Limits on short-range order in an alloy on the layered tetragonal lattice

The infinite layered tetragonal lattice consists of the integer points (x, y, z), with metric R² = 2x² + 2y² + 3z². A fraction θ of the sites hold solute atoms (n = 1), and the rest host atoms (n = 0). Each symmetry class of pairs has a mean P = ⟨nᵢnⱼ⟩ and a Warren–Cowley parameter α = (P − θ²)/(θ − θ²).

class | R² | example | pairs per site
1 | 2 | (0,0,0) to (1,0,0) | 2
2 | 3 | (0,0,0) to (0,0,1) | 1
3 | 4 | (0,0,0) to (1,1,0) | 2
4 | 5 | (0,0,0) to (1,0,1) | 4

Bound α₄ from both sides, over all arrangements with (θ, α₁, α₂, α₃) = (1/4, −0.1, 0.4, 0.75), (1/5, 0.15, −0.25, 0.75), (1/5, 0.3, 0.25, −0.05), (1/6, −0.2, 0, 0) or (2/5, 0.1, −0.6, −0.5).

An inequality that holds in every state of a small cluster can be averaged over all the cluster's symmetry images. That makes it a linear constraint on the moments (θ, P₁, P₂, P₃, P₄) in any configuration, periodic or not. Below, a, b, c, … are the values on a cluster's sites, in order, and brackets give the classes of their pairs. Coexisting domains of periodic structures attain any weighted mean of their moments.

For (1/4, −0.1, 0.4, 0.75), P = (1 + 3α)/16.
Trivially P₁ ≥ 0, so α₁ ≥ −1/3. Let I be solute atoms only at (0,0,0), with periods (1,0,1), (1,0,−1), (0,2,0) (4-site cell, space group Cmmm), with moments (1/4, 0, 0, 0, 1/8). Pure I attains it.
On the pair a (0,0,0), b (1,0,0) [in class 1], L₁ = ⟨b(1−a)⟩ = θ − P₁ ≥ 0.
P₁ = θ − L₁ ≤ 1/4, so α₁ ≤ 1. Let II be the pure host, with moments (0, 0, 0, 0, 0). Let III be the pure solute, with moments (1, 1, 1, 1, 1). The mixture (3/4) II + (1/4) III attains it.

Now fix α₁ = −0.1, so that P₁ = 7/160.
Trivially P₂ ≥ 0, so α₂ ≥ −1/3. Let IV be solute atoms only where z ≡ 0 mod 2 (2-site cell, space group P4/mmm), with moments (1/2, 1/2, 0, 1/2, 0). The mixture (7/80) II + (33/40) I + (7/80) IV attains it.
On (0,0,0), (0,0,1) [in class 2], L₂ = ⟨b(1−a)⟩ = θ − P₂ ≥ 0.
P₂ = θ − L₂ ≤ 1/4, so α₂ ≤ 1. Let V be solute atoms only where x + y ≡ 0 mod 2 (2-site cell, space group P4/mmm), with moments (1/2, 0, 1/2, 1/2, 0). The mixture (87/160) II + (33/80) V + (7/160) III attains it.

Now fix α₂ = 0.4, so that P₁ = 7/160 and P₂ = 11/80.
Trivially P₃ ≥ 0, so α₃ ≥ −1/3. Let VI be solute atoms only at (0,0,0), with periods (0,0,1), (2,0,0), (0,2,0) (4-site cell, space group P4/mmm), with moments (1/4, 0, 1/4, 0, 0). Let VII be solute atoms only where y ≡ 0 mod 2 (2-site cell, space group Pmmm), with moments (1/2, 1/4, 1/2, 0, 1/4). The mixture (7/40) II + (9/20) I + (1/5) VI + (7/40) VII attains it.
On (0,0,0), (1,1,0) [in class 3], L₃ = ⟨a(1−b)⟩ = θ − P₃ ≥ 0.
P₃ = θ − L₃ ≤ 1/4, so α₃ ≤ 1. Let VIII be solute atoms only where x + y + z ≡ 0 mod 2 (2-site cell, space group I4/mmm), with moments (1/2, 0, 0, 1/2, 1/2). The mixture (87/160) II + (9/40) VIII + (3/16) V + (7/160) III attains it.

Now fix α₃ = 0.75, so that P₁ = 7/160, P₂ = 11/80 and P₃ = 13/64.
Trivially P₄ ≥ 0, so α₄ ≥ −1/3. Let IX be solute atoms only at (0,0,0), with periods (1,1,1), (1,−1,1), (−1,1,1) (4-site cell, space group I4/mmm), with moments (1/4, 0, 0, 0, 0). Let X be solute atoms only where 2x + 2y + z ≡ 0 mod 4 (4-site cell, space group I4/mmm), with moments (1/4, 0, 0, 1/4, 0). The mixture (29/80) II + (3/16) IX + (7/80) X + (11/40) V + (7/80) IV attains it.
On the right triangle a (0,0,0), b (1,0,0), c (0,0,1) [ab in class 1; ac in 2; bc in 4], the integer N = a+b−c has ⟨N⟩ = θ and ⟨N²⟩ = 3θ + 2P₁ − 2P₂ − 2P₄, so N(N−1) ≥ 0 gives L₄ = θ + P₁ − P₂ − P₄ ≥ 0.
P₄ = θ + P₁ − P₂ − L₄ ≤ 5/32, so α₄ ≤ 1/2. The mixture (333/640) II + (9/40) VIII + (9/64) V + (3/32) VII + (13/640) III attains it. These bounds on α₄ span 63% of a lone pair's range, −1/3 to 1.

For (1/5, 0.15, −0.25, 0.75), P = (1 + 4α)/25, so P₁ = 8/125, P₂ = 0 and P₃ = 4/25.
Trivially P₄ ≥ 0, so α₄ ≥ −1/4. The mixture (41/125) II + (4/25) IX + (48/125) X + (16/125) IV attains it.
On the sites of L₄, (a−b+c)(a−b+c−1) ≥ 0 gives L₅ = θ − P₁ + P₂ − P₄ ≥ 0.
P₄ = θ − P₁ + P₂ − L₅ ≤ 17/125, so α₄ ≤ 3/5. Let XI be solute atoms only where y + z ≡ 0 mod 2 (2-site cell, space group Cmmm), with moments (1/2, 1/4, 0, 0, 1/4). The mixture (3/5) II + (29/125) VIII + (2/25) XI + (11/125) IV attains it. These bounds on α₄ span 68% of a lone pair's range, −1/4 to 1.

For (1/5, 0.3, 0.25, −0.05), P = (1 + 4α)/25, so P₁ = 11/125, P₂ = 2/25 and P₃ = 4/125.
On the tetrahedron a (0,0,0), b (1,0,0), c (0,1,0), d (0,0,1) [ab, ac in 1; ad in 2; bc in 3; bd, cd in 4], N = b+c+d−a has ⟨N⟩ = 2θ and ⟨N²⟩ = 4θ − 4P₁ − 2P₂ + 2P₃ + 4P₄, so N(N−1) ≥ 0 gives L₆ = θ − 2P₁ − P₂ + P₃ + 2P₄ ≥ 0.
P₄ = (2P₁ + P₂ + L₆ − θ − P₃)/2 ≥ 3/250, so α₄ ≥ −7/40. Let XII be solute atoms only where 2y + z ≡ 0 mod 4 (4-site cell, space group Cmmm), with moments (1/4, 1/8, 0, 0, 0). The mixture (39/125) II + (28/125) VI + (44/125) XII + (6/125) VII + (8/125) IV attains it.
On (1,0,0), (0,1,0), (0,0,1) [ab in 3; ac, bc in 4], (a+b−c)(a+b−c−1) ≥ 0 gives L₇ = θ + P₃ − 2P₄ ≥ 0.
P₄ = (θ + P₃ − L₇)/2 ≤ 29/250, so α₄ ≤ 19/40. The mixture (151/250) II + (7/125) VIII + (23/125) XI + (19/125) VII + (1/250) III attains it. These bounds on α₄ span 52% of a lone pair's range, −1/4 to 1.

For (1/6, −0.2, 0, 0), P = (1 + 5α)/36, so P₁ = 0, P₂ = 1/36 and P₃ = 1/36.
Trivially P₄ ≥ 0, so α₄ ≥ −1/5. The mixture (7/18) II + (5/9) IX + (1/18) V attains it.
On the sites of L₆, N = a+b+c−d has ⟨N⟩ = 2θ and ⟨N²⟩ = 4θ + 4P₁ − 2P₂ + 2P₃ − 4P₄, so N(N−1) ≥ 0 gives L₈ = θ + 2P₁ − P₂ + P₃ − 2P₄ ≥ 0.
P₄ = (θ + 2P₁ − P₂ + P₃ − L₈)/2 ≤ 1/12, so α₄ ≤ 2/5. The mixture (7/18) II + (4/9) I + (1/9) VI + (1/18) VIII attains it. These bounds on α₄ span 50% of a lone pair's range, −1/5 to 1.

For (2/5, 0.1, −0.6, −0.5), P = (4 + 6α)/25, so P₁ = 23/125, P₂ = 2/125 and P₃ = 1/25.
On the tetrahedron a (0,0,0), b (1,1,0), c (1,0,1), d (0,1,1) [ab, cd in 3; ac, ad, bc, bd in 4], N = a+b+c+d has ⟨N⟩ = 4θ and ⟨N²⟩ = 4θ + 4P₃ + 8P₄, so (N−1)(N−2) ≥ 0 gives L₉ = 1 − 4θ + 2P₃ + 4P₄ ≥ 0.
P₄ = (4θ + L₉ − 1 − 2P₃)/4 ≥ 13/100, so α₄ ≥ −1/8. The mixture (36/125) IX + (14/125) XII + (61/125) XI + (4/125) VII + (2/25) IV attains it.
P₄ = (θ + P₃ − L₇)/2 ≤ 11/50, so α₄ ≤ 1/4. The mixture (51/250) II + (9/125) VIII + (87/125) XI + (3/125) VII + (1/250) III attains it. These bounds on α₄ span 23% of a lone pair's range, −2/3 to 1.

The searches whose results were kept took 0.02 s, with candidate clusters and inequalities already listed.